Charge transfer with six strictly correlated electrons on 10 sites of a triangular lattice

A finite lattice model has six electrons, at most two per site. Along two unit vectors at 60°, the sites are A (0,0), B (0,1), C (5,0), D (6,0), E (3,1), F (4,1), G (5,1), H (6,1), J (7,1), K (5,2):

  A         C D
   B     E F G H J
              K

The screened pair energy 120 exp(−r/2)/r is rounded to w = 73, 29, 22, 12, 9, 5, 4, 3, 2, 1, 1, 1, 1, 1, 0 at squared distances r² = 1, 3, 4, 7, 9, 13, 16, 21, 25, 31, 36, 39, 43, 49, 57. A pair on one site has w = 110. For 0 ≤ x ≤ 1 the mean occupations are ρ = A 0.2, B x, C 0.8, D 0.4, E 0.8, F 2 − x, G 0.8, H 0.4, J 0.2, K 0.4. A plan is a mixture of configurations (lists of occupied sites) with these means, and V(x) is the least mean repulsion of any plan.

The pair energies are
    A   B   C   D   E   F   G   H   J   K
A 110  73   2   1   5   3   1   1   0   1
B     110   3   1   9   4   2   1   1   1
C         110  73  29  73  73  29  12  22
D             110  12  29  73  73  29  29
E                 110  73  22   9   4  12
F                     110  73  22   9  29
G                         110  73  22  73
H                             110  73  73
J                                 110  29
K                                     110

Lower bounds. For a potential u on the sites, let c be the least of repulsion minus summed u over the 2850 configurations. Averaging over a plan gives V(x) ≥ c + Σ u_i ρ_i(x), a line of slope u_B − u_F. Each u below is optimal at the stated x, and a configuration that attains c is in brackets.
1. At x = 0, u = (0, 4, 264, 176, 196, 342, 304, 159, 60, 155) has c = 631 − 1411 = −780 (ACFFGH) and Σuρ = 1503.2 − 338x, so V ≥ 723.2 − 338x.
2. At x = 1, u = (20, 28, 183, 123, 115, 225, 222, 86, 0, 89) has c = 479 − 843 = −364 (ABDFFG) and Σuρ = 989.2 − 197x, so V ≥ 625.2 − 197x.
3. Lines 1 and 2 cross at x ≈ 0.70, where u = (0, 7, 250, 191, 185, 299, 290, 148, 60, 147) has c = 488 − 1172 = −684 (ACEFGH) and Σuρ = 1384.4 − 292x, so V ≥ 700.4 − 292x.
4. Lines 1 and 3 cross at x ≈ 0.50, where u = (0, 7, 258, 168, 193, 333, 296, 151, 57, 153) has c = 633 − 1376 = −743 (ACEFGG) and Σuρ = 1463.8 − 326x, so V ≥ 720.8 − 326x.
5. Lines 2 and 3 cross at x ≈ 0.79, where u = (0, 7, 246, 194, 181, 291, 285, 150, 63, 145) has c = 488 − 1153 = −665 (ACEFGH) and Σuρ = 1359.8 − 284x, so V ≥ 694.8 − 284x.

Upper bounds. At both ends, and wherever the highest line changes, a plan attains it:
x = 0: 0.4 CDEFFK + 0.2 ACFFGH + 0.2 CEFFGH + 0.2 EFFGGJ costs 0.4·695 + 0.2·631 + 0.2·827 + 0.2·768 = 723.2.
Lines 1 and 4, x = 2.4/12 = 0.2: 0.2 ADEFFG + 0.2 BCFFGH + 0.2 CDEFFK + 0.2 CEFFHK + 0.2 CEFGGJ costs 0.2·580 + 0.2·635 + 0.2·695 + 0.2·678 + 0.2·690 = 655.6.
Lines 4 and 3, x = 20.4/34 = 0.6: 0.2 ACEFGH + 0.2 BCDFFK + 0.2 BCEFGH + 0.2 BDEFFK + 0.2 CEFGGJ costs 0.2·488 + 0.2·509 + 0.2·495 + 0.2·444 + 0.2·690 = 525.2.
Lines 3 and 5, x = 5.6/8 = 0.7: 0.3 BCDFFK + 0.3 BCEFGH + 0.1 ACEFGH + 0.1 AEFGGJ + 0.1 BDEFFK + 0.1 CEEGGJ costs 0.3·509 + 0.3·495 + 0.1·488 + 0.1·440 + 0.1·444 + 0.1·576 = 496.
Lines 5 and 2, x = 69.6/87 = 0.8: 0.4 BCEFGH + 0.2 AEFGGJ + 0.2 BCDEFK + 0.2 BCDFFK costs 0.4·495 + 0.2·440 + 0.2·399 + 0.2·509 = 467.6.
x = 1: 0.4 BCEFGH + 0.2 ABDFFK + 0.2 BCDEFK + 0.2 BCEGGJ costs 0.4·495 + 0.2·346 + 0.2·399 + 0.2·406 = 428.2.
Mixing neighbouring plans attains it in between, so V is exact throughout. Its greatest sag below its end-to-end chord is 21, and relative to that the largest gap was 44% with 2 lines, 17% with 3 and 3.5% with 4.

At a kink two potentials are optimal, so their difference stops a combination of counts n from fluctuating:
x | slope | in every optimal plan
0.2 | −338 → −326 | 11n(B) + 8n(A) + 6n(K) + 5n(EJ) + 2n(C) − n(F) = 11, and also n(BE) = 1
0.6 | −326 → −292 | 31n(D) + 11n(J) + 8n(AB) + 5n(H) + 2n(GK) − 26n(F) = −11, and also n(ABJ) = 1
0.7 | −292 → −284 | 7n(DJ) + 6n(H) + 4n(AB) + 2n(K) − n(G) − 4n(F) = 5
0.8 | −284 → −197 | 84n(B) + 83n(A) + 7n(K) − n(H) − 3n(EF) − 8n(D) = 77, and also n(AB) = 1
For any bias b between −284 and −197, V(x) − bx is least at x = 0.8.